Closing an energy window from both sides: 7 electrons in 7 orbitals of CrB at 1.73 Å

CrB, with its nuclei 1.73 Å apart along z. We keep 7 electrons in 7 localized ROHF/def2-SVP orbitals of the sextet, and freeze the other 22. Filled in the mean field: 1 = σ(Cr–B). Half filled: 2 = dyz(Cr), 3 = dxz(Cr), 4 = dxy(Cr), 5 = dx²−y²(Cr), 6 = sd(Cr). Empty: 7 = σ*(Cr–B).

H = Σ h_pq E_pq + ½ Σ (pq|rs)(E_pq E_rs − δ_qr E_ps), where E_pq = a_p†a_q + b_p†b_q, and a and b annihilate up and down electrons. Our bounds are for this finite model, defined by these rounded integrals, with h_pq = h_qp, (pq|rs) = (qp|rs) = (rs|pq) and all others zero. All energies are in millihartree.
h11 = −2822, h22 = −3604, h33 = −3604, h44 = −3744, h55 = −3744, h66 = −3322, h77 = −2283, h16 = 514, h17 = −23, h67 = 609
(11|11) = 436, (11|22) = 415, (11|33) = 415, (11|44) = 391, (11|55) = 391, (11|66) = 379, (11|77) = 349, (22|22) = 644, (22|33) = 598, (22|44) = 642, (22|55) = 642, (22|66) = 559, (22|77) = 390, (33|33) = 644, (33|44) = 642, (33|55) = 642, (33|66) = 559, (33|77) = 390, (44|44) = 760, (44|55) = 728, (44|66) = 590, (44|77) = 386, (55|55) = 760, (55|66) = 590, (55|77) = 386, (66|66) = 542, (66|77) = 366, (77|77) = 328
(12|12) = 25, (13|13) = 25, (14|14) = 5, (15|15) = 5, (16|16) = 40, (17|17) = 85, (23|23) = 23, (24|24) = 25, (25|25) = 25, (26|26) = 13, (27|27) = 10, (34|34) = 25, (35|35) = 25, (36|36) = 13, (37|37) = 10, (45|45) = 16, (46|46) = 29, (47|47) = 7, (56|56) = 29, (57|57) = 7, (67|67) = 59
(11|16) = −70, (11|17) = −83, (11|67) = −39, (22|15) = −2, (22|16) = −94, (22|17) = 11, (22|56) = −13, (22|57) = 5, (22|67) = −130, (33|15) = 2, (33|16) = −94, (33|17) = 11, (33|56) = 13, (33|57) = −5, (33|67) = −130, (44|16) = −86, (44|17) = 38, (44|67) = −143, (55|16) = −86, (55|17) = 38, (55|67) = −143, (66|16) = −84, (66|17) = 26, (66|67) = −123, (77|16) = −56, (77|17) = −28, (77|67) = −53
(12|25) = −10, (12|26) = −4, (12|27) = −3, (12|34) = 10, (13|24) = 10, (13|35) = 10, (13|36) = −4, (13|37) = −3, (14|23) = 2, (14|47) = 4, (15|57) = 4, (16|17) = 14, (16|67) = 33, (17|67) = −25, (23|46) = 13, (23|47) = −5, (24|35) = 11, (24|36) = −4, (24|37) = 2, (25|26) = 4, (25|27) = −2, (25|34) = −11, (26|27) = −5, (26|34) = −4, (27|34) = 2, (35|36) = −4, (35|37) = 2, (36|37) = −5, (46|47) = −10, (56|57) = −10

We want a narrow window on the energy E of the lowest sextet. Is the lower bound or the trial state more at fault? The variational 2-RDM (two-electron reduced density matrix) lower bound, or bootstrap, is a semidefinite program. Its unknowns are the one- and two-body moments (expectation values), and it minimizes ⟨H⟩ under conditions that the true state meets. The moments that it finds, the minimizer, need not be those of any state. They can be taken real, and averaged over spin rotations and the changes of orbitals' signs that leave H unchanged. For an open shell, averaging over rotations makes the program smaller but the bound weaker. We start with the sum rules ⟨N⟩ = 7, ⟨E_pq N⟩ = 7⟨E_pq⟩ and ⟨S²⟩ = 35/4, and with ⟨O†O⟩ ≥ 0 for every O that removes two electrons (the P condition), adds two (Q) or moves one (G). At each step we try further conditions, going on to larger ones, up to a limit, if none gains much. We shortlist them by their results, and from that list keep the cheapest that gains at least half as much as the best. We then try some larger trial states, and take the smallest that would gain more than that condition did. As if full CI were out of reach, we allow at most 40 coefficients.

For orbital 1, say, α1 = a1†a1, β1 = b1†b1, α1′ = 1 − α1, n1 = E11, m1 = 2 − n1, q1 = n1 − 1, S1 is its spin, and z1, s1 and d1 project on zero, single and double occupation. A configuration lists the number of electrons in each orbital. The upper bound comes from a cheap configuration-interaction (CI) trial state, here CI in the configurations 2111110, 0111112, 1111111, 1111102, 0111121 and 2111101, at −13390.439. Its main configurations, with their weights rounded down, are 2111110 97.2%, 1111111 1.3%, 0111112 1.2%, 0111121 0.16%, 1111102 0.04%. We start from the minimizer's likeliest configuration, and add others, now and later, in order of their gains in perturbation theory. Numbers are computed in floating point unless they are called proved. Proved bounds are rounded outwards. Unproved energies and gains can be off by 1 in their last digit, as we round them so that they add up. Working uses the printed numbers, an expectation value given without working uses the unrounded moments, and a 0 may be a small number rounded.

Step 1. P, Q and G give −13395.888, which leaves a gap of 5.449. We show a few of the moments, rounded, in units of 10⁻⁴. We mostly pick ones that differ a lot from the trial state's, or that a test below depends on.
moment | meaning | trial state | minimizer
s6 | sd(Cr) singly occupied | 9978 | 9664
z1 | σ(Cr–B) empty | 137 | 285
m1n7 | holes in σ(Cr–B) times electrons in σ*(Cr–B) | 662 | 1138
q6n7 | excess electrons in sd(Cr) times electrons in σ*(Cr–B) | 6 | −111
S1·S2 | spin correlation of σ(Cr–B) and dyz(Cr) | 20 | 130
E71 | an electron from σ(Cr–B) to σ*(Cr–B) | 249 | 311
E76 | an electron from sd(Cr) to σ*(Cr–B) | 95 | 405
Against the trial state, the minimizer changes the terms of H that move no electrons by +11.94. Among the others, it saves most on moving an electron from σ(Cr–B) to σ*(Cr–B) (−5.47), then an electron from sd(Cr) to σ*(Cr–B) (−3.53), then a pair from σ(Cr–B) to σ*(Cr–B) (−3.52).

Erdahl's T1 condition is ⟨O†O + OO†⟩ ≥ 0 for any sum O of products of three annihilators. The three-body terms cancel. T2 is like T1, but for products of a creator followed by two annihilators. The negative eigenvalues of the whole T1 matrix, over spin orbitals, add up to −3636 in those units, with most weight on products of the orbitals 167 (15%), 127 (7%), 137 (7%) and 147 (7%). Those of T2 add up to −13436, led by 1†16 (5%), 7†67 (5%), 7†17 (4%) and 1†17 (4%).

To find the numbered tests, we scan thousands of simple inequalities at the minimizer, and pick a few that it breaks, favouring short ones with a large estimated gain.

(1) X = α6 + α7 − α1′ takes integer values, so X(X − 1) ≥ 0.
⟨½X(X − 1)⟩ = ⟨α1′ − α1′α6 − α1′α7 + α6α7⟩ = 319 − 218 − 283 + 95 = −87, which is impossible. The trial state gives 5.3.

(2) The spin of dyz(Cr) can couple to σ(Cr–B) only while that holds one electron, and S1·S2 is −¾ in a singlet and ¼ in a triplet. So S1·S2 ≤ ¼ s1.
⟨¼ s1 − S1·S2⟩ = ¼(67) − 130 ≈ −113, which is impossible. The trial state gives 15.1.

Braces limit O to some orbitals. Three sets in braces give the orbitals for each of O's three factors.
A condition's cost is its number of Lagrange multipliers: one for an equation or inequality, and r(r + 1)/2 for each spin block with r rows, which makes 3724 for P, Q and G. Its least eigenvalue is that of its matrix at the current minimizer, in the moments' units, with a row for each distinct product of operators. Its gain is the rise in the bound when we add it and solve again.
To search for good orbitals for a type of condition, we estimate the gains of many choices, solve with up to three of the most promising, and list the best. Other candidates may just take the orbitals of a numbered test. In all we solve with 13 conditions, and list 7.
condition | cost | least eigenvalue | gain
(2) alone | 1 | – | 0.303
(1) alone | 1 | – | 0.606
(1) for every choice of orbitals | 35 | – | 0.606
T2 on {1,2} | 39 | −144 | 0.269
T1 on {1,7}{6,7}{1,3,6} | 130 | −136 | 2.454
T1 on {1,3,6,7} | 220 | −137 | 2.542
T2 on {1,2,4,7}†{1,6}{1,7} | 484 | −143 | 1.975
We keep T1 on {1,7}{6,7}{1,3,6}, and the gap falls to 2.995.

We can also lower the upper bound. The trial state has 11 coefficients, one for each spin-adapted configuration, and we try some with more.
trial state | coefficients | fall in energy
the same CI with 1111120 added | 12 | 0.624
CI with a fixed number of electrons in each group of orbitals (2 in {1,7}, 2 in {2,6}, 2 in {3,5}, 1 in {4}) | 12 | −1.626
The condition gained more, so the trial state stays.

Step 2.
moment | meaning | trial state | minimizer
d7 | σ*(Cr–B) doubly occupied | 125 | 213
s2 | dyz(Cr) singly occupied | 10000 | 9880
s6 | sd(Cr) singly occupied | 9978 | 9840
S2·S7 | spin correlation of dyz(Cr) and σ*(Cr–B) | 35 | 127
E71 | an electron from σ(Cr–B) to σ*(Cr–B) | 249 | 266

The negative eigenvalues of T1 add up to −2158, led by 127 (12%), 157 (7%), 147 (7%) and 126 (6%). Those of T2 add up to −7779, led by 7†67 (4%), 7†27 (3%), 6†17 (3%) and 1†16 (2%).

(3) While dyz(Cr) holds one electron, the other orbitals have spin 2 or 3, to make 5/2 in all. Then S2·S = ½(S² + S2² − (S − S2)²) is 7/4 or −5/4. So S2·S ≤ (7/4) s2.
⟨S2·S⟩ = ⟨¾ s2 + S1·S2 + S2·S3 + S2·S4 + S2·S5 + S2·S6 + S2·S7⟩ = ¾(9880) + 100 + 2480 + 2489 + 2490 + 2457 + 127 = 17553
⟨(7/4) s2 − S2·S⟩ = (7/4)(9880) − 17553 = −263, which is impossible. The trial state gives 3.7.

(4) W = S6·S7 − 3 S2·S7 vanishes unless σ*(Cr–B) has an unpaired electron. If only orbital 6 has one too, W ≥ −¾, and if only 2 has, W ≥ −¾. If both have, W is −½ in the quartet and ½ ± ½√13 in the doublets. So, rounding down, W ≥ −(11/8) s7.
⟨(11/8) s7 + S6·S7 − 3 S2·S7⟩ = (11/8)(122) + (−84) − 3(127) ≈ −297, which is impossible. The trial state gives 68.

Doublet or quartet limits O to that spin. We can ask that a few orbitals have a positive reduced density matrix, with only the electron numbers and spins that the other orbitals can complete. Its higher moments are new unknowns, shared with any other condition on those orbitals. A density matrix has a row for each allowed state. Higher moments are chosen to make the least eigenvalue as large as possible, even where kept conditions share them.
We solve with 12 conditions, and list 9.
condition | cost | least eigenvalue | gain
(3) alone | 1 | – | 0.244
(3) for every choice of orbitals | 7 | – | 0.450
T1 on {2}{1,7}{6,7} | 34 | −118 | 0.552
density matrix of {2,6,7} | 49 | −75 | 0.331
density matrix of {1,2,6,7} | 141 | −51 | 1.049
quartet T2 on {1,6,7}†{1,6,7}{5,6,7} | 171 | −59 | 0.308
(4) for every choice of orbitals | 210 | – | 0.207
T1 on {1,2,6,7} | 220 | −119 | 0.592
T1 on {1,3,6,7} | 220 | −30 | 0.088
The last addition has cut the gain of T1 on {1,3,6,7} from 2.542 to 0.088. We keep T1 on {2}{1,7}{6,7}, and the gap falls to 2.443.

trial state | coefficients | fall in energy
the same CI with 1111120 added | 12 | 0.624
We move to the same CI with 1111120 added, at −13391.063, and the gap falls to 1.819.

Step 3.
moment | meaning | trial state | minimizer
S1·S4 | spin correlation of σ(Cr–B) and dxy(Cr) | 8 | 73
S1·S5 | spin correlation of σ(Cr–B) and dx²−y²(Cr) | 8 | 73
S4·S7 | spin correlation of dxy(Cr) and σ*(Cr–B) | 21 | 53
E71 | an electron from σ(Cr–B) to σ*(Cr–B) | 210 | 255
E71² | a pair from σ(Cr–B) to σ*(Cr–B) | −2159 | −2346
Against the trial state, the minimizer changes the terms of H that move no electrons by +4.76. Among the others, it saves most on moving an electron from σ(Cr–B) to σ*(Cr–B) (−2.07), then a pair from σ(Cr–B) to σ*(Cr–B) (−1.59), then an electron from sd(Cr) to σ*(Cr–B) (−0.92).

The negative eigenvalues of T1 add up to −1388, led by 147 (10%), 157 (10%), 467 (5%) and 567 (5%). Those of T2 add up to −4930, led by 7†67 (4%), 1†14 (3%), 1†15 (3%) and 6†17 (3%).

(5) While dxy(Cr) holds one electron, the other orbitals have spin 2 or 3, to make 5/2 in all. Then S4·S = ½(S² + S4² − (S − S4)²) is 7/4 or −5/4. So S4·S ≤ (7/4) s4.
⟨S4·S⟩ = ⟨¾ s4 + S1·S4 + S2·S4 + S3·S4 + S4·S5 + S4·S6 + S4·S7⟩ = ¾(9981) + 73 + 2490 + 2490 + 2491 + 2473 + 53 ≈ 17556
⟨(7/4) s4 − S4·S⟩ = (7/4)(9981) − 17556 ≈ −89, which is impossible. The trial state gives 16.4.

(6) Let T = S2 + S4 + S5, the spin of dyz(Cr), dxy(Cr) and dx²−y²(Cr), and R = S − T. They must couple to spin 5/2, so T·S = ½(S² + T² − R²) is 0 if T² = 0, and otherwise has these ranges: T² = ¾, −5/4 to 7/4; T² = 2, −5/2 to 7/2; T² = 15/4, −15/4 to 21/4. So 3 + 2 T² − 2 T·S ≥ 0.
⟨T·R⟩ = ⟨S1·S2 + S2·S3 + S2·S6 + S2·S7 + S1·S4 + S3·S4 + S4·S6 + S4·S7 + S1·S5 + S3·S5 + S5·S6 + S5·S7⟩ = 40 + 2484 + 2412 + 40 + 73 + 2490 + 2473 + 53 + 73 + 2490 + 2473 + 53 = 15154
With T·S = T² + T·R, ⟨3 + 2 T² − 2 T·S⟩ = ⟨3 − 2 T·R⟩ = 30000 − 2(15154) = −308, which is impossible. The trial state gives 34.

We solve with 13 conditions, and list 8.
condition | cost | least eigenvalue | gain
(6) alone | 1 | – | 0.252
(5) for every choice of orbitals | 7 | – | 0.240
(6) for every choice of orbitals | 35 | – | 0.498
T2 on {1,5} | 39 | −6.3 | 0.001
density matrix of {1,4,6,7} | 141 | −26 | 0.583
density matrix of {1,2,6,7} | 141 | −19 | 0.497
quartet T2 on {1,6,7}†{1,6,7}{4,6,7} | 171 | −34 | 0.141
T2 on {1,6,7}†{1,7}{4,5} | 378 | −73 | 0.491
We keep (6) for every choice of orbitals, and the gap falls to 1.321.

We have no larger trial state left to try within the limit on coefficients, so this one stays from now on.

Step 4.
moment | meaning | trial state | minimizer
m1 | holes in σ(Cr–B) | 465 | 544
n7 | electrons in σ*(Cr–B) | 438 | 517
q4n7 | excess electrons in dxy(Cr) times electrons in σ*(Cr–B) | 0 | −52
q5n7 | excess electrons in dx²−y²(Cr) times electrons in σ*(Cr–B) | 0 | −38
E71 | an electron from σ(Cr–B) to σ*(Cr–B) | 210 | 238

The negative eigenvalues of T1 add up to −1078, led by 147 (5%), 157 (4%), 447 (4%) and 122 (4%). Those of T2 add up to −3381, led by 4†12 (2%), 4†13 (2%), 2†47 (2%) and 3†47 (2%).

(7) X = α4 + β4 + α5 + β5 + α7 − 2 takes integer values, so X(X − 1) ≥ 0.
⟨½X(X − 1)⟩ = ⟨3 − 2 α4 − 2 β4 − 2 α5 − 2 β5 − 2 α7 + α4β4 + α4α5 + β4α5 + α4β5 + β4β5 + α4α7 + β4α7 + α5β5 + α5α7 + β5α7⟩ = 30000 − 2(4998) − 2(4998) − 2(4998) − 2(4998) − 2(258) + 0 + 3331 + 1665 + 1665 + 3331 + 124 + 108 + 0 + 128 + 111 = −37, which is impossible. The trial state gives 0.

We solve with 9 conditions, and list 6.
condition | cost | least eigenvalue | gain
(7) alone | 1 | – | 0.040
(7) for every choice of orbitals | 105 | – | 0.040
density matrix of {4,5,6,7} | 141 | −10 | 0.313
density matrix of {1,4,6,7} | 141 | −14 | 0.318
T1 on {1,2,3,4,5} | 875 | −29 | 0.274
T1 on {1,3,5,6}{2,3,4,5}{2,3,4,5} | 1411 | −29 | 0.414
We keep the density matrix of {1,4,6,7}, and the gap falls to 1.003.

Step 5.
moment | meaning | trial state | minimizer
m1q5 | holes in σ(Cr–B) times excess electrons in dx²−y²(Cr) | 0 | −60
q5n7 | excess electrons in dx²−y²(Cr) times electrons in σ*(Cr–B) | 0 | −64
E71 | an electron from σ(Cr–B) to σ*(Cr–B) | 210 | 230
E71² | a pair from σ(Cr–B) to σ*(Cr–B) | −2159 | −2253
E75² | a pair from dx²−y²(Cr) to σ*(Cr–B) | 0 | 1
Against the trial state, the minimizer changes the terms of H that move no electrons by +2.40. Among the others, it saves most on moving an electron from σ(Cr–B) to σ*(Cr–B) (−1.34), then a pair from σ(Cr–B) to σ*(Cr–B) (−0.80).

The negative eigenvalues of T1 add up to −985, led by 557 (5%), 567 (5%), 256 (4%) and 356 (4%). Those of T2 add up to −3220, led by 2†57 (2%), 3†57 (2%), 5†12 (2%) and 5†13 (2%).

(8) An orbital that is empty or doubly occupied acts as a spin ½ (Anderson's pseudospin), which adding a pair flips. W = ¼[(n5 − 1)(n7 − 1) − (E57² + E75²)] is a product of the pseudospins of dx²−y²(Cr) and σ*(Cr–B). It is ¼ or −¾ if neither is singly occupied, and otherwise 0. So W ≥ −¾(1 − s5).
⟨¾(1 − s5) + W⟩ = ⟨¾ − ¼ q5 − ¾ s5 + ¼ q5n7 − ½ E75²⟩ = 7500 − ¼(−5) − ¾(9993) + ¼(−64) − ½(1) = −10, which is impossible. The trial state gives 0.

We solve with 14 conditions, and list 7.
condition | cost | least eigenvalue | gain
(8) alone | 1 | – | 0.024
density matrix of {5,7} | 13 | −13 | 0.035
T2 on {3,5,6} | 423 | −21 | 0.053
T1 on {1,2,3,4,5} | 875 | −33 | 0.278
T2 on {2,3}†{1,4,6,7}{1,5,6,7} | 1291 | −41 | 0.509
T1 on {1,3,5,6}{2,3,4,5}{2,3,4,5} | 1411 | −35 | 0.391
T1 on {1,2,3}{1,2,3,5}{3,4,5,6,7} | 2269 | −31 | 0.645
We keep T2 on {2,3}†{1,4,6,7}{1,5,6,7}, and the gap falls to 0.494.

Step 6. The unit is now 10⁻⁵.
moment | meaning | trial state | minimizer
q2q5 | excess electrons in dyz(Cr) times excess electrons in dx²−y²(Cr) | 0 | −51
q3q5 | excess electrons in dxz(Cr) times excess electrons in dx²−y²(Cr) | 0 | −51
S1·S5 | spin correlation of σ(Cr–B) and dx²−y²(Cr) | 84 | −169
S5·S7 | spin correlation of dx²−y²(Cr) and σ*(Cr–B) | 214 | 482
E71 | an electron from σ(Cr–B) to σ*(Cr–B) | 2105 | 2228

The negative eigenvalues of T1 add up to −3495, led by 157 (17%), 147 (6%), 237 (4%) and 234 (3%). Those of T2 add up to −13393, led by 5†17 (5%), 7†57 (5%), 7†67 (2%) and 5†45 (1%).

(9) X = −q2 − q3 − 2 q5 takes integer values, so X² ≥ X.
⟨X⟩ = ⟨−q2 − q3 − 2 q5⟩ = −(−3) − (−3) − 2(−49) = 104
⟨X²⟩ = ⟨6 − s2 − s3 − 4 s5 + 2 q2q3 + 4 q2q5 + 4 q3q5⟩ = 600000 − 99944 − 99944 − 4(99949) + 2(48) + 4(−51) + 4(−51) = 4
⟨½X(X − 1)⟩ = ½(4) − ½(104) = −50, which is impossible. The trial state gives 0.

We solve with 10 conditions, and list 5.
condition | cost | least eigenvalue | gain
(9) for every choice of orbitals | 105 | – | 0.017
density matrix of {1,5,6,7} | 141 | −144 | 0.110
T1 on {1,2,3}{1,2,3,5}{3,4,5,6,7} | 2269 | −154 | 0.185
T2 on {1,5,6,7} | 2380 | −511 | 0.079
T1 on {1,2,3,4,5,7} | 2695 | −229 | 0.180
We keep the density matrix of {1,5,6,7}, and the gap falls to 0.384.

We stop here, as the conditions' gains have become small next to their total so far.

T2′ extends T2 by letting each of its two squares add its own single annihilators, on any of the same orbitals, to O.
These six additions cost 1772. Leaving out each addition in turn would lose 0.000, 0.000, 0.180, 0.110, 0.398 and 0.110. So T1 on {1,7}{6,7}{1,3,6}, for one, could now be dropped. For comparison, with the last trial state, P, Q and G would leave 0.641 with all of T1 at a cost of 6958, or 0.031 with all of T2′ at a cost of 74781.

For the member of the multiplet with Sz = S, which S₊ annihilates, instead of the average over rotations, P, Q and G alone would cost 10675 and leave an energy gap of 0.000.

For the conditions that we kept, the Lagrange multipliers write H as a constant plus terms with nonnegative expectation values (a sum-of-squares certificate, too long to print). Rounding them and the trial state, checking in exact arithmetic and rounding the result outwards proves −13391.447 ≤ E ≤ −13391.062.
Evaluating the certificate in the trial state shows where the remaining gap is, rounded so as to add up: 0.002 in P, 0.052 in Q, 0.156 in G, 0.044 in (6) for every choice of orbitals, 0.003 in the density matrix of {1,4,6,7}, 0.124 in T2 on {2,3}†{1,4,6,7}{1,5,6,7} and 0.003 in the density matrix of {1,5,6,7}. The other conditions have under 0.001 each. Full CI, which is affordable here, gives −13391.063, so 0.000 of the gap is the trial state's own error.